Keeping one direction of a positive remainder for a well between two plateaus

(a) A particle on the line has H = −d²/dx² + V with V = 4 tanh⁴x + tanh²x − tanh x (ħ²/2m = 1). E₀ is its lowest energy. Compare V with a solvable potential, then improve that bound by the Cauchy–Schwarz inequality.
(b) As in (a), with V = 4 tanh⁴x + tanh²x − 2 tanh x.
(c) As in (a), with V = 4 tanh⁴x + tanh²x − 4 tanh x.

Bounds are rounded outwards (lower ones down, upper ones up). Percentages come from the rounded numbers as printed.

(a) Put t = tanh x ∈ (−1, 1), so that t′ = 1 − t² and V = 4t⁴ + t² − t, which tends to 6 on the left and 4 on the right.

With the Rosen–Morse potential V₀ = 15t²/4 − 3t/4, H₀ has levels eₙ = 15/4 − (3/2 − n)² − (9/64)/(3/2 − n)² while 3/2 − n > √6/4, and a continuum from 3. It has φ = e^(x/4) (sech x)^(3/2) at energy e₀ = 23/16 and a gap Δ = 25/16 above it. The remainder P = V − V₀ + 5/8 is nonnegative,
  V − V₀ + 5/8 = 4t⁴ − 11t²/4 − t/4 + 5/8 = 4(t² − 3/8)² + (1/4)(t − 1/2)² ≥ 0
and dropping it gives E₀ ≥ 23/16 − 5/8 = 13/16.

Keep instead P ≥ |Pφ⟩⟨Pφ|/⟨P⟩ and H₀ ≥ e₀ + Δ(1 − |φ⟩⟨φ|). Their sum exceeds e₀ by at least the lower eigenvalue δ of a 2 × 2 matrix on the span of φ and Pφ, with trace Δ + ⟨P²⟩/⟨P⟩ and determinant Δ⟨P⟩. Averaging over the normalized φ², (n + 3)⟨tⁿ⁺¹⟩ = n⟨tⁿ⁻¹⟩ + (1/2)⟨tⁿ⟩, so ⟨t⟩ = 1/6, ⟨t²⟩ = 13/48, ⟨t³⟩ = 3/32, ⟨t⁴⟩ = 55/384, ⟨t⁵⟩ = 49/768, ⟨t⁶⟩ = 383/4096 and ⟨t⁸⟩ = 2223/32768. Then
  ⟨P⟩ = ⟨4t⁴ − 11t²/4 − t/4 + 5/8⟩ = 55/96 − 143/192 − 1/24 + 5/8 = 79/192
  ⟨P²⟩ = ⟨16t⁸ − 22t⁶ − 2t⁵ + 201t⁴/16 + 11t³/8 − 27t²/8 − 5t/16 + 25/64⟩ = 2223/2048 − 4213/2048 − 49/384 + 3685/2048 + 33/256 − 117/128 − 5/96 + 25/64 = 519/2048
  trace = 25/16 + (519/2048)/(79/192) = 5507/2528 and determinant = 1975/3072
so E₀ ≥ 13/16 + δ = 13/16 + 5507/5056 − √((5507/5056)² − 1975/3072) > 1.164. From above, φ itself gives E₀ ≤ 13/16 + 79/192 = 235/192 < 1.224.

So 1.164 ≤ E₀ ≤ 1.224, a gap of 4.3% of the zero-point energy (1.39). Numerically (uncertified) E₀ ≈ 1.2093. On the same scale the lower bounds 0.812 and 1.164 miss it by 29% and 3.3%, and the upper by 1.1%. The projection recovers 89% of what dropping P lost.

(b) Put t = tanh x ∈ (−1, 1), so that t′ = 1 − t² and V = 4t⁴ + t² − 2t, which tends to 7 on the left and 3 on the right.

With the Rosen–Morse potential V₀ = 40t²/9 − 5t/3, H₀ has levels eₙ = 40/9 − (5/3 − n)² − (25/36)/(5/3 − n)² while 5/3 − n > √30/6, and a continuum from 25/9. It has φ = e^(x/2) (sech x)^(5/3) at energy e₀ = 17/12 and a gap Δ = 49/36 above it. The remainder P = V − V₀ + 1 is nonnegative,
  V − V₀ + 1 = 4t⁴ − 31t²/9 − t/3 + 1 = 4(t² − 9/20)² + (7/45)(t − 15/14)² + 2/175 ≥ 0
and dropping it gives E₀ ≥ 17/12 − 1 = 5/12.

Averaging over the normalized φ², (n + 10/3)⟨tⁿ⁺¹⟩ = n⟨tⁿ⁻¹⟩ + ⟨tⁿ⟩, so ⟨t⟩ = 3/10, ⟨t²⟩ = 3/10, ⟨t³⟩ = 27/160, ⟨t⁴⟩ = 27/160, ⟨t⁵⟩ = 81/704, ⟨t⁶⟩ = 81/704 and ⟨t⁸⟩ = 243/2816. Then
  ⟨P⟩ = ⟨4t⁴ − 31t²/9 − t/3 + 1⟩ = 27/40 − 31/30 − 1/10 + 1 = 13/24
  ⟨P²⟩ = ⟨16t⁸ − 248t⁶/9 − 8t⁵/3 + 1609t⁴/81 + 62t³/27 − 61t²/9 − 2t/3 + 1⟩ = 243/176 − 279/88 − 27/88 + 1609/480 + 31/80 − 61/30 − 1/5 + 1 = 721/1760
  trace = 49/36 + (721/1760)/(13/24) = 27251/12870 and determinant = 637/864
so E₀ ≥ 5/12 + δ = 5/12 + 27251/25740 − √((27251/25740)² − 637/864) > 0.856. From above, φ itself gives E₀ ≤ 5/12 + 13/24 = 23/24 < 0.959.

So 0.856 ≤ E₀ ≤ 0.959, a gap of 7.0% of the zero-point energy (1.48). Numerically (uncertified) E₀ ≈ 0.9385. On the same scale the lower bounds 0.416 and 0.856 miss it by 35% and 5.6%, and the upper by 1.4%. The projection recovers 84% of what dropping P lost.

(c) Put t = tanh x ∈ (−1, 1), so that t′ = 1 − t² and V = 4t⁴ + t² − 4t, which tends to 9 on the left and 1 on the right.

With the Rosen–Morse potential V₀ = 6t² − 4t, H₀ has levels eₙ = 6 − (2 − n)² − 4/(2 − n)² while 2 − n > √2, and a continuum from 2. It has φ = e^x·sech²x at energy e₀ = 1 and a gap Δ = 1 above it. The remainder P = V − V₀ + 8/5 is nonnegative,
  V − V₀ + 8/5 = 4t⁴ − 5t² + 8/5 = 4(t² − 5/8)² + 3/80 ≥ 0
and dropping it gives E₀ ≥ 1 − 8/5 = −3/5.

Averaging over the normalized φ², (n + 4)⟨tⁿ⁺¹⟩ = n⟨tⁿ⁻¹⟩ + 2⟨tⁿ⟩, so ⟨t²⟩ = 2/5, ⟨t⁴⟩ = 9/35, ⟨t⁶⟩ = 4/21 and ⟨t⁸⟩ = 5/33. Then
  ⟨P⟩ = ⟨4t⁴ − 5t² + 8/5⟩ = 36/35 − 2 + 8/5 = 22/35
  ⟨P²⟩ = ⟨16t⁸ − 40t⁶ + 189t⁴/5 − 16t² + 64/25⟩ = 80/33 − 160/21 + 243/25 − 32/5 + 64/25 = 1319/1925
  trace = 1 + (1319/1925)/(22/35) = 2529/1210 and determinant = 22/35
so E₀ ≥ −3/5 + δ = −3/5 + 2529/2420 − √((2529/2420)² − 22/35) > −0.236. From above, φ itself gives E₀ ≤ −3/5 + 22/35 = 1/35 < 0.029.

Take ψ = φ = e^(5x/4) sech²x, so that ψ′/φ = 5/4 − 2t. Averaging over the normalized φ², (n + 4)⟨tⁿ⁺¹⟩ = n⟨tⁿ⁻¹⟩ + (5/2)⟨tⁿ⟩, so ⟨t⟩ = 5/8, ⟨t²⟩ = 41/80 and ⟨t⁴⟩ = 237/640. Then
  kinetic = ⟨4t² − 5t + 25/16⟩ = 41/20 − 25/8 + 25/16 = 39/80
  potential = ⟨4t⁴ + t² − 4t⟩ = 237/160 + 41/80 − 5/2 = −81/160
and E₀ ≤ 39/80 − 81/160 = −3/160 < −0.018.

So −0.236 ≤ E₀ ≤ −0.018, a gap of 21% of the binding energy (1.04 below the continuum at 1). Numerically (uncertified) E₀ ≈ −0.0373. On the same scale the lower bounds −0.600 and −0.236 miss it by 54% and 19%, and the upper bounds 0.029 and −0.018 by 6.4% and 1.9%. The projection recovers 65% of what dropping P lost.